BC¹⁰⁺ at a bond length of 4, lowest π state: bounding the mean square distance from the axis from both sides by a moment bootstrap

An electron moves around two fixed nuclei on the z axis: A, of charge 6, at z = −2, and B, of charge 5, at z = 2. Its distances are a from A and b from B. E is the lowest level with angular momentum 1 about the z axis. In atomic units, without the constant Coulomb energy between A and B,
  H = −∇²/2 + V, with V = −6/a − 5/b.
Take it as known from a trial state that E ≤ −5.74272. The trial state's other means are not bounds, however. The task is to bound the mean square distance from the axis in the exact state, without a basis set.

Use the prolate spheroidal coordinates λ = (a + b)/4 and μ = (a − b)/4, and let p = λ² − μ², so that λ ≥ 1, −1 ≤ μ ≤ 1 and V = μ/(2p) − 11λ/(2p). The lowest state is unique and has no nodes beyond those that its symmetry forces, so it is χ times a function of λ and μ, where χ = x + iy. As ∇²χ = 0, ∇²(χf) = χΔf, where Δf = ∇²f + 2∇χ·∇f/χ. Then
  |∇λ|² = (λ² − 1)/(4p), |∇μ|² = (1 − μ²)/(4p), ∇λ·∇μ = 0, Δλ = λ/p, Δμ = −μ/p.
The quantity to bound is the mean of O = −4 + 4λ² + 4μ² − 4λ²μ². In the trial state, which comes from a large variational calculation, this mean is about 0.66 (computed).

Let ψ be the lowest state, ⟨X⟩ the mean of X with weight |ψ|², and g = ∇ ln(ψ/χ). For any function f, ⟨f(H − E)⟩ = 0, which after integrating by parts reads
  ⟨f|g|²/2 + f(V − E) − Δf/4⟩ = 0.
For any vector field Y, integrating by parts gives
  ⟨Y·g + div Y/2⟩ = 0,
where div includes the weight |χ|², so that div(h∇v) = ∇h·∇v + hΔv. Here Y and ∇f must stay bounded near the charges, have no jumps, and grow at most like a power, so that no boundary term is left. The bootstrap keeps a few of these identities, forgets that they come from a wave function, and allows any probability distribution of the configuration and of g that satisfies them. The bound is the most extreme mean of any allowed distribution. An identity that this distribution already satisfies can't improve it alone. One that it violates may not either, if other distributions tie with it. To prove a bound, add the identities with multipliers, so that f and Y become sums. Completing the square in g gives
  ⟨f(V − E) − Δf/4 + div Y/2 − |Y|²/(2f)⟩ ≤ 0, provided that f ≥ 0.
As f ≥ 0, this stays true with E raised to −5.74272. Call the function in these brackets U. Then if O + U ≥ C everywhere, ⟨O⟩ ≥ C, and if O − U ≤ C everywhere, ⟨O⟩ ≤ C. “Proved” means that this was verified rigorously for all configurations by Bernstein subdivision. Proved bounds are rounded outwards. Limits are for ε → 0⁺, and a vanishing probability can still add to a mean that is large there. The distributions are rounded, so they meet even the kept identities only to within about 3% of their terms.

Each round scans a list of 26 simple identities for single additions, taking each f with its matching Y. It also looks for groups, by adding all the identities up to some degree and, if they gain, dropping the least useful in turn. It sets aside additions that gain too little, are numerically doubtful, or would bring more than 6 new identities or 14 in all. Of the rest it keeps the one with the largest estimate of ln(old gap/new gap)/(n + 1), even if another has a better bound. Here n is the number of identities added, and the gap is to the trial state's mean of O. Any other additions shown are picked afterwards, and only if their bounds are worse and don't nearly tie. The tests on the distributions also come afterwards, and play no part in the choice.

First the lower bound. Start with (1) and (2):
  (1) f = 1: ⟨|g|²⟩/2 + ⟨μ/p⟩/2 − 11⟨λ/p⟩/2 − E = 0.
  (2) Y = ∇λ: ⟨∇λ·g⟩ + ⟨λ/p⟩/2 = 0.
These alone give nothing beyond the range of O itself (computed).

Round 1. Some of the candidate identities:
  (3) Y = λ∇μ: ⟨λ∇μ·g⟩ − ⟨λμ/p⟩/2 = 0.
  (4) f = μ: ⟨μ|g|²⟩/2 + ⟨μ/p⟩/4 − 11⟨λμ/p⟩/2 + ⟨μ²/p⟩/2 − E⟨μ⟩ = 0.
  (5) Y = μ∇λ: ⟨μ∇λ·g⟩ + ⟨λμ/p⟩/2 = 0.
  (6) Y = λμ∇μ: ⟨λμ∇μ·g⟩ + ⟨λ/p⟩/8 − 5⟨λμ²/p⟩/8 = 0.
  (7) Y = μ∇μ: ⟨μ∇μ·g⟩ + ⟨1/p⟩/8 − 5⟨μ²/p⟩/8 = 0.
Adding identities to those kept so far would give (computed):
  (3): no gain (meaning under about 1% of what is left to gain)
  (6): ⟨O⟩ ≥ 0.09
  (3), (4), (5) and (7): ⟨O⟩ ≥ 0.22
  (4) and (5): no gain
Keep (3), (4), (5) and (7). Leaving one of them out would give, for example (computed):
  (3), (4) and (5) alone: no gain
  (4), (5) and (7) alone: no gain
With f = 1.165 − 0.58μ and Y = (7.3 − 4μ)∇λ + (3λ − 7.3μ)∇μ, ⟨O⟩ ≥ 0.2 is proved.
The allowed distribution with the smallest ⟨O⟩ is about this one (computed), which no wave function has:
  probability 0.684 at λ = 1.127, μ = −0.84 (0.57 from A), with g = −6.45∇λ − 5.76∇μ
  probability 0.13 at λ = 1.8, μ = −1 (on the axis, 1.6 from A), with g = −6.48∇λ − 7.28∇μ
  probability 0.11 at λ = 2, μ = 1 (on the axis, 2.0 from B), with g = −5.64∇λ + 2.22∇μ
  probability 0.076 at λ = 1, μ = 0.83 (between A and B, 0.34 from B), with g = −5.82∇λ + 4.47∇μ

Round 2. Some of the candidate identities, tested on this distribution with E = −5.74272:
  (8) f = λμ: ⟨λμ|g|²⟩/2 + ⟨λμ²/p⟩/2 − 11⟨λ²μ/p⟩/2 − E⟨λμ⟩ = 0.
    Here the left side is −3.21 + 0.65 + 6.22 − 3.44 ≈ 0.22.
  (9) Y = λμ∇λ: ⟨λμ∇λ·g⟩ + 5⟨λ²μ/p⟩/8 − ⟨μ/p⟩/8 = 0.
    Here the left side is 0.569 − 0.707 + 0.105 ≈ −0.033.
  (10) f = λ: ⟨λ|g|²⟩/2 − ⟨λ/p⟩/4 − 11⟨λ²/p⟩/2 + ⟨λμ/p⟩/2 − E⟨λ⟩ = 0.
    Here the left side is 5.9 − 0.4 − 11.6 − 0.5 + 7.5 ≈ 0.9.
  (11) Y = λ∇λ: ⟨λ∇λ·g⟩ + 5⟨λ²/p⟩/8 − ⟨1/p⟩/8 = 0.
    Here the left side is −1.28 + 1.32 − 0.19 ≈ −0.15.
  (12) Y = ∇μ: ⟨∇μ·g⟩ − ⟨μ/p⟩/2 = 0.
    Here the left side is −0.429 + 0.418 ≈ −0.011.
  (13) Y = μ²∇μ: ⟨μ²∇μ·g⟩ + ⟨μ/p⟩/4 − 3⟨μ³/p⟩/4 = 0.
    Here the left side is −0.304 − 0.209 + 0.450 ≈ −0.063.
  (14) Y = μ²∇λ: ⟨μ²∇λ·g⟩ + ⟨λμ²/p⟩/2 = 0.
    Here the left side is −0.738 + 0.655 ≈ −0.083.
Adding identities to those kept so far would give (computed):
  (8) and (9): no gain
  (10) and (11): ⟨O⟩ ≥ 0.25
  (12): no gain
  (13): ⟨O⟩ ≥ 0.41
  (14): ⟨O⟩ ≥ 0.33
Keep (13). With f = 1.698 − 0.443μ and Y = (10.5 − 3.3μ)∇λ + (5.8λ − 10μ − 4μ²)∇μ, ⟨O⟩ ≥ 0.4 is proved.
The allowed distribution with the smallest ⟨O⟩ is about this one (computed), which no wave function has:
  probability 0.774 at λ = 1.154, μ = −0.78 (0.75 from A), with g = −6.4∇λ − 5.9∇μ
  probability 0.19 at λ = 1.2, μ = −1 (on the axis, 0.40 from A), with g = −6.45∇λ − 6.05∇μ
  probability 0.022 at λ = 2, μ = 1 (on the axis, 2.0 from B), with g = −5.74∇λ + 1.91∇μ
  probability 0.014 at λ = 1, μ = 0.82 (between A and B, 0.36 from B), with g = −5.84∇λ + 3.81∇μ

Round 3. Some of the candidate identities, tested on this distribution with E = −5.74272:
  (12) as above.
    Here the left side is −0.605 + 0.612 ≈ 0.007.
  (6) as above.
    Here the left side is 0.567 + 0.226 − 0.821 ≈ −0.028.
  (10) as above.
    Here the left side is 5.6 − 0.5 − 11.7 − 0.7 + 6.8 ≈ −0.5.
  (15) f = μ²: ⟨μ²|g|²⟩/2 − ⟨1/p⟩/8 + 5⟨μ²/p⟩/8 − 11⟨λμ²/p⟩/2 + ⟨μ³/p⟩/2 − E⟨μ²⟩ = 0.
    Here the left side is 3.31 − 0.19 + 0.70 − 7.22 − 0.45 + 3.98 ≈ 0.13.
  (16) f = λ²: ⟨λ²|g|²⟩/2 + ⟨1/p⟩/8 − 5⟨λ²/p⟩/8 − 11⟨λ³/p⟩/2 + ⟨λ²μ/p⟩/2 − E⟨λ²⟩ = 0.
    Here the left side is 6.7 + 0.2 − 1.3 − 13.7 − 0.8 + 8.1 ≈ −0.8.
  (11) as above.
    Here the left side is −1.09 + 1.32 − 0.19 ≈ 0.04.
Adding identities to those kept so far would give (computed):
  (12): ⟨O⟩ ≥ 0.421
  (6): ⟨O⟩ ≥ 0.432
  (10), (12), (15) and (16): ⟨O⟩ ≥ 0.485
  (10) and (11): no gain
Keep (10), (12), (15) and (16). Leaving one of them out would give, for example (computed):
  (10), (12) and (15) alone: ⟨O⟩ ≥ 0.447
  (10), (12) and (16) alone: ⟨O⟩ ≥ 0.426
With f = 1.68 − 0.4λ − 1.55μ + 0.08λ² + 0.7μ² and Y = (11.64 − 9.6μ)∇λ + (9 − 3λ − 12μ + 2.5μ²)∇μ, ⟨O⟩ ≥ 0.476 is proved.
The allowed distribution with the smallest ⟨O⟩ is about this one (computed), which no wave function has:
  probability 0.532 at λ = 1.151, μ = −0.73 (0.84 from A), with g = −6.59∇λ − 5.53∇μ
  probability 0.34 at λ = 1.195, μ = −0.87 (0.65 from A), with g = −6.26∇λ − 5.56∇μ
  probability 0.098 at λ = 1.64, μ = −1 (on the axis, 1.3 from A), with g = −6.09∇λ − 5.33∇μ
  probability 0.017 at λ = 1.26, μ = 0.8 (0.92 from B), with g = −7.75∇λ + 5.44∇μ
  probability 0.01 at λ = 1.02, μ = −1 (on the axis, 0.040 from A), with g = −5.89∇λ − 5.67∇μ
  probability 0.003 at λ = 1, μ = 0.9 (between A and B, 0.20 from B), with g = −5.64∇λ + 5.22∇μ

Round 4. Some of the candidate identities, tested on this distribution with E = −5.74272:
  (17) Y = λμ²∇λ: ⟨λμ²∇λ·g⟩ + 5⟨λ²μ²/p⟩/8 − ⟨μ²/p⟩/8 = 0.
    Here the left side is −0.804 + 0.917 − 0.134 ≈ −0.021.
  (11) as above.
    Here the left side is −1.10 + 1.29 − 0.19 ≈ 0.00.
  (9) as above.
    Here the left side is 0.89 − 1.03 + 0.15 ≈ 0.01.
Adding identities to those kept so far would give (computed):
  (17): ⟨O⟩ ≥ 0.534
  (11): no gain
  (9): no gain
Keep (17). With f = 4.342 − 1.4λ − 1.104μ + 0.2λ² − 0.06μ² and Y = (21.95 − 6.7μ − 4.3λμ²)∇λ + (20 − 7.1λ − 18μ − 6μ²)∇μ, ⟨O⟩ ≥ 0.529 is proved.

Now the upper bound. Start with (1) and (2).
No bound is found with these alone, so the search first adds (18) and (19):
  (18) f = λ³: ⟨λ³|g|²⟩/2 + 3⟨λ/p⟩/8 − 9⟨λ³/p⟩/8 − 11⟨λ⁴/p⟩/2 + ⟨λ³μ/p⟩/2 − E⟨λ³⟩ = 0.
  (19) Y = λ³∇λ: ⟨λ³∇λ·g⟩ + 7⟨λ⁴/p⟩/8 − 3⟨λ²/p⟩/8 = 0.
With f = 0.41λ³ − 0.409 and Y = (0.1 + λ³)∇λ, ⟨O⟩ ≤ 3.5 is proved.

Round 1. Adding identities to those kept so far would give (computed):
  (6): ⟨O⟩ ≤ 1.20
  (12): ⟨O⟩ ≤ 3.25
  (11): ⟨O⟩ ≤ 3.24
Keep (6). With f = 0.72λ³ − 0.18 and Y = (0.6 + 3.7λ³)∇λ − 5λμ∇μ, ⟨O⟩ ≤ 1.21 is proved.
The allowed distribution with the largest ⟨O⟩ is about this one (computed), which no wave function has:
  probability 0.76 at λ = 1.179, μ = −0.87 (0.62 from A), with g = −6.66∇λ − 5.13∇μ
  probability 0.13 at λ = 1.68, μ = −0.1 (3.2 from A), with g = −5.61∇λ − 0.26∇μ
  probability 0.11 at λ = 1, μ = −0.78 (between A and B, 0.44 from A), with g = −7.96∇λ − 7.22∇μ

Round 2. Some of the candidate identities, tested on this distribution with E = −5.74272:
  (12) as above.
    Here the left side is −0.576 + 0.634 ≈ 0.058.
  (4) as above.
    Here the left side is −3.69 − 0.32 + 8.02 + 0.54 − 4.36 ≈ 0.19.
  (5) as above.
    Here the left side is 0.690 − 0.729 ≈ −0.039.
  (10) as above.
    Here the left side is 5.5 − 0.4 − 11.4 − 0.7 + 7.0 ≈ 0.0.
  (11) as above.
    Here the left side is −1.12 + 1.30 − 0.19 ≈ −0.01.
  (7) as above.
    Here the left side is 0.481 + 0.191 − 0.675 ≈ −0.003.
Adding identities to those kept so far would give (computed):
  (4), (5), (10) and (12): ⟨O⟩ ≤ 0.91
  (11): no gain
  (4) and (5): ⟨O⟩ ≤ 1.18
  (7): ⟨O⟩ ≤ 1.11
Keep (4), (5), (10) and (12). Leaving one of them out would give, for example (computed):
  (4), (5) and (12) alone: ⟨O⟩ ≤ 1.00
  (4), (10) and (12) alone: ⟨O⟩ ≤ 1.11
With f = 1.54 − 0.9λ − 1.36μ + λ³ and Y = (5.9 − 8μ + 5λ³)∇λ + (7 − 10.8λμ)∇μ, ⟨O⟩ ≤ 0.93 is proved.
The allowed distribution with the largest ⟨O⟩ is left out, because once rounded it would make an addition that gains look useless.

Round 3. Adding identities to those kept so far would give (computed):
  (11): ⟨O⟩ ≤ 0.880
  (13): ⟨O⟩ ≤ 0.839
  (14): ⟨O⟩ ≤ 0.873
Keep (13). With f = 1.913 − 0.7λ − 1.53μ + 1.08λ³ and Y = (9.04 − 9μ + 6.06λ³)∇λ + (10 − 14.3λμ − 2μ²)∇μ, ⟨O⟩ ≤ 0.845 is proved.
The allowed distribution with the largest ⟨O⟩ is about this one (computed), which no wave function has:
  probability 0.745 at λ = 1.203, μ = −0.78 (0.85 from A), with g = −6.42∇λ − 5.36∇μ
  probability 0.12 at λ = 1.296, μ = −1 (on the axis, 0.59 from A), with g = −6.39∇λ − 5.43∇μ
  probability 0.096 at λ = 1, μ = −0.71 (between A and B, 0.58 from A), with g = −6.36∇λ − 5.67∇μ
  probability 0.033 at λ = 1.86, μ = 0 (in the midplane), with g = −6.35∇λ − 1.3∇μ
  probability 0.006 at λ = 1, μ = 0.86 (between A and B, 0.28 from B), with g = −7.53∇λ + 3.87∇μ
  probability 0.4ε at λ = 1, μ = ε − 1 (at A), with g = −6.3∇λ − 5.83∇μ

Round 4. Some of the candidate identities, tested on this distribution with E = −5.74272:
  (11) as above.
    Here the left side is −1.08 + 1.27 − 0.19 ≈ 0.00.
  (20) Y = μ³∇μ: ⟨μ³∇μ·g⟩ + 3⟨μ²/p⟩/8 − 7⟨μ⁴/p⟩/8 = 0.
    Here the left side is 0.274 + 0.387 − 0.671 ≈ −0.010.
  (15) as above.
    Here the left side is 2.82 − 0.19 + 0.64 − 6.56 − 0.43 + 3.60 ≈ −0.12.
  (14) as above.
    Here the left side is −0.580 + 0.597 ≈ 0.017.
  (8) as above.
    Here the left side is −4.15 + 0.60 + 8.89 − 5.27 ≈ 0.07.
  (9) as above.
    Here the left side is 0.85 − 1.01 + 0.15 ≈ −0.01.
Adding identities to those kept so far would give (computed):
  (11): no gain
  (20): ⟨O⟩ ≤ 0.768
  (14) and (15): ⟨O⟩ ≤ 0.786
  (8) and (9): ⟨O⟩ ≤ 0.797
Keep (20). With f = 3.647 − 0.5λ + 1.9μ + 0.816λ³ and Y = (19.85 + 11μ + 4.45λ³)∇λ + (17 − 11.4λμ − 24μ² − 9μ³)∇μ, ⟨O⟩ ≤ 0.771 is proved.

Together, 0.529 ≤ ⟨O⟩ ≤ 0.771.